The best order of 7 unequal ions in a linear harmonic trap

7 classical particles move on the x axis: 3 of kind A (charge q = 1, trap energy 0.5x² − 0.2x) and 4 of kind B (charge q = 3, trap energy 1.5x² + 0.3x). A pair at distance r adds qq′/r. Find the order in the ground state, and enclose its energy E₀.

Bounds, including the cost of other orders, are rounded outwards (lower ones down, upper ones up), and the closest rival's energy down and its slack up. Percentages come from the printed bounds.

In a fixed order each pair energy is convex in x′ − x, so it lies above its tangent at trial positions, a constant force qq′/r². The particles then decouple. With G the net force on one from the others and the linear term, minimizing kx²/2 − Gx, where k = q, gives E ≥ E_trial − Σ (kx − G)²/(2k) for that whole order. Take BBBBAAA at −2.61, −1.28, −0.09, 1.08, 2.01, 2.67, 3.43. For each later particle, a row gives the distance, the pair energy and the force on that particle.
B₁ | 1.33, 6.76692, 5.08791 | 2.52, 3.57143, 1.41723 | 3.69, 2.43902, 0.66098 | 4.62, 0.64935, 0.14055 | 5.28, 0.56818, 0.10761 | 6.04, 0.49669, 0.08223
B₂ | 1.19, 7.56303, 6.35548 | 2.36, 3.81356, 1.61591 | 3.29, 0.91185, 0.27716 | 3.95, 0.75949, 0.19228 | 4.71, 0.63694, 0.13523
B₃ | 1.17, 7.69231, 6.57462 | 2.1, 1.42857, 0.68027 | 2.76, 1.08696, 0.39382 | 3.52, 0.85227, 0.24212
B₄ | 0.93, 3.22581, 3.46861 | 1.59, 1.88679, 1.18666 | 2.35, 1.2766, 0.54323
A₅ | 0.66, 1.51515, 2.29568 | 1.42, 0.70423, 0.49593
A₆ | 0.76, 1.31579, 1.7313
particle | G | kx | slack
B₁ | −7.79651 | −7.83 | 0.00019
B₂ | −3.78815 | −3.84 | 0.00045
B₃ | −0.41812 | −0.27 | 0.0037
B₄ | 3.35301 | 3.24 | 0.0021
A₅ | 1.97498 | 2.01 | 0.00061
A₆ | 2.64475 | 2.67 | 0.00032
A₇ | 3.43004 | 3.43 | 8.0×10⁻¹⁰
The rows' pair energies sum to 14.49159 + 13.68487 + 11.06011 + 6.3892 + 2.21938 + 1.31579, and the trap adds 23.41245. The minimum for BBBBAAA is therefore in [72.5660, 72.5734].

trial for BBBBAAA | lower | upper | gap/E₀
equal spacing 1 from −2.3, matched to the equilibrium | 60 | 76 | 22%
equilibrium rounded to 0.1 | 72.10 | 72.61 | 0.70%
equilibrium rounded to 0.01 | 72.5660 | 72.5734 | 0.010%
equilibrium rounded to 0.001 | 72.572740 | 72.572785 | 6.2×10⁻⁵%

The closest rival, BBBABAA, taken at −2.61, −1.29, −0.11, 0.74, 1.58, 2.58, 3.37, has the unbalanced forces −0.051, 0.113, −0.032, −0.084, 0.032, 0.039, −0.017, so it can't go below its energy less its slack, 73.160 − 0.008 = 73.152. Certifying all 35 orders at their equilibria, in interval arithmetic, took 0.08 s. The table has the lowest 14 and the highest two.
rank | order | spacings | E, at least
1 | BBBBAAA | 1.33, 1.18, 1.18, 0.93, 0.66, 0.76 | 72.572781
2 | BBBABAA | 1.33, 1.18, 0.85, 0.84, 1.00, 0.79 | 73.160
3 | BBABBAA | 1.32, 0.85, 0.82, 1.19, 1.01, 0.79 | 73.547
4 | ABBBBAA | 1.11, 1.24, 1.17, 1.20, 1.02, 0.79 | 73.567
5 | BABBBAA | 0.96, 0.87, 1.15, 1.20, 1.02, 0.79 | 73.72
6 | BBBAABA | 1.32, 1.17, 0.82, 0.55, 0.84, 1.17 | 74.05
7 | BBABABA | 1.31, 0.85, 0.81, 0.85, 0.87, 1.18 | 74.34
8 | ABBBABA | 1.11, 1.23, 1.16, 0.86, 0.88, 1.19 | 74.35
9 | BABBABA | 0.96, 0.86, 1.14, 0.86, 0.88, 1.18 | 74.51
10 | ABBABBA | 1.11, 1.23, 0.84, 0.81, 1.23, 1.20 | 74.82
11 | BBAABBA | 1.31, 0.82, 0.53, 0.78, 1.22, 1.19 | 74.93
12 | BABABBA | 0.96, 0.86, 0.83, 0.81, 1.23, 1.20 | 74.99
13 | ABABBBA | 1.10, 0.89, 0.83, 1.15, 1.24, 1.20 | 75.08
14 | AABBBBA | 0.75, 0.94, 1.18, 1.16, 1.25, 1.20 | 75.16
34 | AAABBBB | 0.73, 0.62, 0.85, 1.14, 1.17, 1.31 | 77.39
35 | BAAABBB | 0.92, 0.55, 0.52, 0.77, 1.14, 1.30 | 77.52
The first equilibrium's energy is at most 72.572782. So 72.572781 ≤ E₀ ≤ 72.572782, and the ground state is BBBBAAA. Any other order costs at least 0.58 more, about 0.80% of E₀.